Glauber dynamics of the three-state Potts model on the anisotropic honeycomb lattice

Every site of the anisotropic honeycomb lattice (each site has 2 zigzag bonds and 1 vertical bond) has a colour a, b or c. A configuration's weight has a factor 1/3 per zigzag bond with equal colours and 3/4 per vertical bond with equal colours. At rate 1 each site is redrawn given the rest. Bound the generator's least nonzero decay rate Δ, for all large periodic systems whose sides are multiples of 6 cells.

All bounds and ranges are rounded outwards (lower limits down, upper ones up). The percentage width comes from the printed bounds.

Dobrushin's bound. A one-site difference between two coupled copies heals at rate 1. It spreads to a neighbour no faster than its influence, the total variation by which it changes that neighbour's law. So Δ ≥ 1 − Σ influence. Throughout, outside neighbours are treated as independent, even if shared or adjacent, which only adds cases. A site's law, as one neighbour (the partner) changes, with one row for each value of its odds, up to symmetry:
other neighbours | odds a:b:c without the partner | odds if the partner is a, b, c | influence
zigzag bond:
zigzag a, vertical b | 4:9:12 | 4:27:36, 4:3:12, 4:9:4 | 128/323
zigzag a, vertical a | 1:4:4 | 1:12:12, 3:4:12, 3:12:4 | 8/19
vertical bond:
zigzag ab | 1:1:3 | 3:4:12, 4:3:12, 4:4:9 | 33/323
zigzag aa | 1:9:9 | 1:12:12, 4:27:36, 4:36:27 | 9/67
Here 1 − (2·8/19 + 1·9/67) gives Δ ≥ 30/1273.

Pairs. Minus the generator is a sum H of projectors hₓ = 1 − (conditional average over site x), which commute unless adjacent, so H² ≥ H + Σ{h,h′} over bonds. Also {h,h′} ≥ −c(h + h′), with c the two sites' maximal correlation given the rest. The largest distinct values:
bond | their odds without each other | joint weights | c²
zigzag | 1:4:4, 1:4:4 | [[1,12,12], [12,16,48], [12,48,16]] | 64/361
vertical | 1:9:9, 1:9:9 | [[1,12,12], [12,81,108], [12,108,81]] | 81/4489
So the largest c on each bond equals the largest influence, and this gains nothing on Dobrushin.

The coefficient of h may depend on the other sites, which h leaves alone. An exact check shows {h,h′} + ah + a′h′ ≥ 0 with these a, listed by the site's odds without its partner, for partner a, b, c:
zigzag bond: 1:4:4 → 0.408, 0.425, 0.425; 4:9:12 → 0.379, 0.392, 0.388; 4:12:9 → 0.379, 0.388, 0.392; 9:4:12 → 0.392, 0.379, 0.388; 4:1:4 → 0.425, 0.408, 0.425; 12:4:9 → 0.388, 0.379, 0.392; 9:12:4 → 0.392, 0.388, 0.379; 12:9:4 → 0.388, 0.392, 0.379; 4:4:1 → 0.425, 0.425, 0.408
vertical bond: 1:9:9 → 0.079, 0.139, 0.139; 9:1:9 → 0.139, 0.079, 0.139; 3:1:1 → 0.119, 0.079, 0.079; 9:9:1 → 0.139, 0.139, 0.079; 1:1:3 → 0.079, 0.079, 0.119; 1:3:1 → 0.079, 0.119, 0.079
Over its bonds, a site's a add up, for example, to 0.425 + 0.392 + 0.079 = 0.896 amid zigzag ab, vertical a; 0.392 + 0.425 + 0.079 = 0.896 amid zigzag ab, vertical b; 0.388 + 0.388 + 0.119 = 0.895 amid zigzag ab, vertical c; 0.425 + 0.392 + 0.079 = 0.896 amid zigzag ac, vertical a; 0.388 + 0.388 + 0.119 = 0.895 amid zigzag ac, vertical b; 0.392 + 0.425 + 0.079 = 0.896 amid zigzag ac, vertical c; 0.388 + 0.388 + 0.119 = 0.895 amid zigzag bc, vertical a; 2·0.379 + 0.139 = 0.897 amid zigzag cc, vertical b. The largest possible sum is 0.897, so Δ ≥ 0.103.

Clusters. A semidefinite program shares the products in H² among the bonds and the connected sets of k sites, so that each set's Σb{h,h′} + Σah is ≥ 0 for every boundary. Then Δ ≥ 1 − Σa, summed over the sets that contain a site.
k | shapes | boundary cases | Δ ≥ (each a constant) | Δ ≥ (each a depends on the neighbours) | unknowns in the latter | seconds
2 | 2 | 66 | 0.0235 | 0.105 | 45 | 0.09
3 | 2 | 363 | 0.221 | 0.269 | 167 | 5
Without the positive products of non-neighbours, k = 3 gives 0.222.

Upper bound. Δ ≤ ⟨H²⟩/⟨H⟩ for any test function. Take Σεₓuₓ, with u = 1, 0, 0 on a, b, c and ε alternating in sign. With dₓ = hₓuₓ, the ratio is 1 + 2Σ_bonds Re(ε*ε′)⟨dd′⟩/Σ_sites |ε|²⟨d²⟩. Each average lies between its extremes over all boundary conditions of a surrounding patch:
patch | ⟨d²⟩ | ⟨dd′⟩ zigzag | ⟨dd′⟩ vertical | Δ ≤
6 sites (0.02 s) | 0.152 to 0.216 | 0.0368 to 0.0638 | 0.0096 to 0.0213 | 0.615
10 sites (0.06 s) | 0.161 to 0.198 | 0.04 to 0.0574 | 0.0109 to 0.0176 | 0.541
12 sites (0.2 s) | 0.164 to 0.195 | 0.0414 to 0.0554 | 0.0115 to 0.0161 | 0.517
Per cell, the last is 1 + (−4·0.0414 − 2·0.0115)/(2·0.195). So 0.269 ≤ Δ ≤ 0.517, a width of 48% of the upper bound.